5 fermions (4 up, 1 down) with Coulomb and harmonic forces in 3D

In the 3D continuum (ħ = 1), 5 fermions (4 up, 1 down) have H = Σ pᵢ²/2 + Σ (−1/rᵢⱼ + rᵢⱼ²/10), with 10 pairs. Bound the lowest energy E at zero total momentum.

Final and intermediate bounds are rounded outwards (lower ones down, upper ones up), with their coefficients rounded in the safe direction. Gaps come from the printed numbers.

1. Hall and Post's identity. At zero total momentum Σ pᵢ² = Σ (pᵢ − pⱼ)²/5, so H is 2/5 of a sum over pairs of h = −∇² − 5/(2r) + r²/4. Total spin at least 3/2 makes at least 3·5·3/8 + 15/8 = 15/2 of the 10 pairs triplets on average, and those are odd in r. Odd levels lie higher, so that least number is the worst case.

2. A Coulomb envelope. Positive powers of r are convex in 1/r, so they lie above their tangents, and −∇² − g/r ≥ −g²/(2ℓ + 2)² at angular momentum ℓ.
Touching at r = 0.7, h ≥ −∇² + 0.3675 − 2.6715/r ≥ 0.3675 − 2.6715²/4 ≥ −1.4168 for even pairs.
Touching at r = 1.7, h ≥ −∇² + 2.1675 − 4.9565/r ≥ 2.1675 − 4.9565²/16 ≥ 0.6320 for odd pairs.
So E ≥ (−1.4168) + 3·0.6320 ≥ 0.479.

3. Local energies. If φu > 0 and Q = r(h − ε)(φu)/φ ≥ 0, then h ≥ ε at that angular momentum, by Barta's inequality. The polynomial u is the series solution of Q = 0, cut off and rounded down.
Even pairs are lowest at ℓ = 0.
ε = −1.34, φ = exp(−1.3r − 0.12r²): Q = −ru″ − (2 − 2.6r − 0.48r²)u′ + (0.1 + 0.37r − 0.624r² + 0.1924r³)u.
Then u = 1 + 0.05r gives Q ≥ 0.505r − 0.582r² + 0.161r³ + 0.00962r⁴ ≥ r(r − 1.6)²(0.191 + 0.00962r), term by term.
ε = −1.209, φ = exp(−1.6r − 0.12r²): Q = −ru″ − (2 − 3.2r − 0.48r²)u′ + (0.7 − 0.631r − 0.768r² + 0.1924r³)u.
Then u = 1 + 0.35r + 0.122r² gives Q ≥ 0.002r + 0.04535r² − 0.03627r³ − 0.02636r⁴ + 0.02347r⁵ ≥ r²(r − 1.2)²(0.0299 + 0.02347r), term by term.
ε = −1.202, φ = exp(−1.8r − 0.12r²): Q = −ru″ − (2 − 3.6r − 0.48r²)u′ + (1.1 − 1.318r − 0.864r² + 0.1924r³)u.
Then u = 1 + 0.55r + 0.211r² + 0.0355r³ gives Q ≥ 0.001r + 0.0004r² + 0.06411r³ − 0.07216r⁴ + 0.009924r⁵ + 0.006830r⁶ ≥ r³(r − 1.46)²(0.02986 + 0.006830r), term by term.
Odd pairs are lowest at ℓ = 1.
ε = 0.93, φ = r·exp(−1.1r − 0.12r²): Q = −ru″ − (4 − 2.2r − 0.48r²)u′ + (1.9 − 0.94r − 0.528r² + 0.1924r³)u.
Then u = 1 + 0.475r gives Q ≥ 1.007r − 0.7465r² − 0.0584r³ + 0.09139r⁴ ≥ r(r − 1.877)²(0.28467 + 0.09139r), term by term.
ε = 1.015, φ = r·exp(−0.92r − 0.2r²): Q = −ru″ − (4 − 1.84r − 0.8r²)u′ + (1.18 + 0.1386r − 0.736r² + 0.09r³)u.
Then u = 1 + 0.295r + 0.1029r² gives Q ≥ 0.0005r + 0.040981r² + 0.051781r³ − 0.049185r⁴ + 0.009261r⁵ ≥ r²(r − 2.9)²(0.00452 + 0.009261r), term by term.
ε = 1.030, φ = r·exp(−0.92r − 0.2r²): Q = −ru″ − (4 − 1.84r − 0.8r²)u′ + (1.18 + 0.1236r − 0.736r² + 0.09r³)u.
Then u = 1 + 0.295r + 0.1014r² + 0.001625r³ gives Q ≥ 0.0005r + 0.000016r² + 0.058540r³ − 0.043980r⁴ + 0.00793r⁵ + 0.00014625r⁶ ≥ r³(r − 2.59)²(0.008687 + 0.00014625r), term by term.
The first polynomials give E ≥ (−1.34) + 3·0.93 = 1.45, and the last E ≥ (−1.202) + 3·1.030 = 1.888.

4. A trial state. Fill the unit oscillator's orbitals, labelled by Cartesian quanta: (0,0,0) (1,0,0) (0,1,0) (0,0,1) for spin up; (0,0,0) for spin down. The pair distribution follows from the form factors ⟨a|e^(ik·r)|b⟩, quoted without e^(−x/2), where x = k²/2. Each mode contributes the Laguerre polynomial Lₙ(y) on the diagonal, and the squared modulus (m!/n!)y^(n−m)[Lₘ^(n−m)(y)]² between m < n quanta, with y half the square of that component of k. The squared form factors between different orbitals average to x/3 for (0,0,0)(1,0,0), (0,0,0)(0,1,0), (0,0,0)(0,0,1); x²/15 for (1,0,0)(0,1,0), (1,0,0)(0,0,1), (0,1,0)(0,0,1).
Averaged over directions, the square of the diagonal form factors' sum is 25 − 10x + x².
Exchange removes the sum of all squared moduli, 4 + x² (spin up) and 1 (spin down).
Halving the rest, Σ⟨e^(ik·rᵢⱼ)⟩ = (10 − 5x)e^(−x). By Fourier transformation, xʲe^(−x) adds to ⟨rˢ⟩ the Gaussian's value times (−s/2)(1 − s/2)…(j − 1 − s/2).
In Σ⟨1/rᵢⱼ⟩ the powers of x count as 1, 1/2 times √(2/π), which gives (10 − 5/2)·√(2/π) ≥ 5.9841.
In Σ⟨rᵢⱼ²⟩ the powers of x count as 1, −1 times 3, which gives (10 + 5)·3 = 45.
No particle can lose a quantum, so the centre of mass is in its ground state, and the relative motion has the oscillator energy 3 + 6 = 9, half of it kinetic.

5. The upper bound. Stretching that state by t gives ⟨H⟩ ≤ 9/(2t²) − 5.9841/t + 9t²/2. At t = 0.82, E ≤ 2.421.

Result: 1.888 ≤ E ≤ 2.421. Relative to the trial state's kinetic energy, (9/2)/0.82² ≈ 6.69, the gaps are 29.0% (Coulomb envelope), 14.5% (first polynomial) and 8.0% (last polynomial). The pair's numerical solution, which guided each ε, would give 1.929 (uncertified).

Second case. 5 fermions (4 up, 1 down) have H = Σ pᵢ²/2 + Σ (−1/rᵢⱼ + rᵢⱼ²/2), with 10 pairs.

1. Hall and Post's identity. At zero total momentum Σ pᵢ² = Σ (pᵢ − pⱼ)²/5, so H is 2/5 of a sum over pairs of h = −∇² − 5/(2r) + 5r²/4. Total spin at least 3/2 makes at least 3·5·3/8 + 15/8 = 15/2 of the 10 pairs triplets on average, and those are odd in r.

2. A Coulomb envelope.
Touching at r = 0.6, h ≥ −∇² + 1.35 − 3.04/r ≥ 1.35 − 3.04²/4 ≥ −0.961 for even pairs.
Touching at r = 1.2, h ≥ −∇² + 5.4 − 6.82/r ≥ 5.4 − 6.82²/16 ≥ 2.492 for odd pairs.
So E ≥ (−0.961) + 3·2.492 ≥ 6.51.

3. Local energies.
Even pairs are lowest at ℓ = 0.
ε = −0.43, φ = exp(−1.3r − 0.27r²): Q = −ru″ − (2 − 2.6r − 1.08r²)u′ + (0.1 + 0.36r − 1.404r² + 0.9584r³)u.
Then u = 1 + 0.05r gives Q ≥ 0.495r − 1.34r² + 0.888r³ + 0.0479r⁴ ≥ r(r − 0.714)²(0.9564 + 0.0479r), term by term.
ε = −0.31, φ = exp(−2r − 0.27r²): Q = −ru″ − (2 − 4r − 1.08r²)u′ + (1.5 − 2.07r − 2.16r² + 0.9584r³)u.
Then u = 1 + 0.75r + 0.3425r² gives Q ≥ 0.35125r² − 0.63078r³ − 0.021r⁴ + 0.32825r⁵ ≥ r²(r − 0.822)²(0.5186 + 0.32825r), term by term.
ε = −0.29, φ = exp(−2.4r − 0.27r²): Q = −ru″ − (2 − 4.8r − 1.08r²)u′ + (2.3 − 3.85r − 2.592r² + 0.9584r³)u.
Then u = 1 + 1.15r + 0.719r² + 0.231r³ gives Q ≥ 0.001r + 0.0066r² + 0.6201r³ − 0.9024r⁴ + 0.09033r⁵ + 0.2213r⁶ ≥ r³(r − 1.04)²(0.5506 + 0.2213r), term by term.
Odd pairs are lowest at ℓ = 1.
ε = 3.37, φ = r·exp(−0.65r − 0.44r²): Q = −ru″ − (4 − 1.3r − 1.76r²)u′ + (0.1 + 0.6075r − 1.144r² + 0.4756r³)u.
Then u = 1 + 0.025r gives Q ≥ 0.6425r − 1.085r² + 0.447r³ + 0.01189r⁴ ≥ r(r − 1.160)²(0.47458 + 0.01189r), term by term.
ε = 3.44, φ = r·exp(−1.2r − 0.44r²): Q = −ru″ − (4 − 2.4r − 1.76r²)u′ + (2.3 − 0.48r − 2.112r² + 0.4756r³)u.
Then u = 1 + 0.575r + 0.222r² gives Q ≥ 0.0025r + 0.2002r² − 0.06392r³ − 0.1954r⁴ + 0.1055r⁵ ≥ r²(r − 1.4)²(0.1 + 0.1055r), term by term.
ε = 3.461, φ = r·exp(−1.4r − 0.44r²): Q = −ru″ − (4 − 2.8r − 1.76r²)u′ + (3.1 − 1.021r − 2.464r² + 0.4756r³)u.
Then u = 1 + 0.775r + 0.355r² + 0.0665r³ gives Q ≥ 0.0015r + 0.000225r² + 0.2178r³ − 0.2230r⁴ + 0.004982r⁵ + 0.03162r⁶ ≥ r³(r − 1.482)²(0.098703 + 0.03162r), term by term.
The first polynomials give E ≥ (−0.43) + 3·3.37 = 9.68, and the last E ≥ (−0.29) + 3·3.461 ≥ 10.09.

4. A trial state. As in the last case.

5. The upper bound. Stretching that state by t gives ⟨H⟩ ≤ 9/(2t²) − 5.9841/t + 45t²/2. At t = 0.6, E ≤ 10.63.

Result: 10.09 ≤ E ≤ 10.63. Relative to the trial state's kinetic energy, (9/2)/0.6² = 12.5, the gaps are 33.0% (Coulomb envelope), 7.6% (first polynomial) and 4.3% (last polynomial). The pair's numerical solution would give 10.18 (uncertified).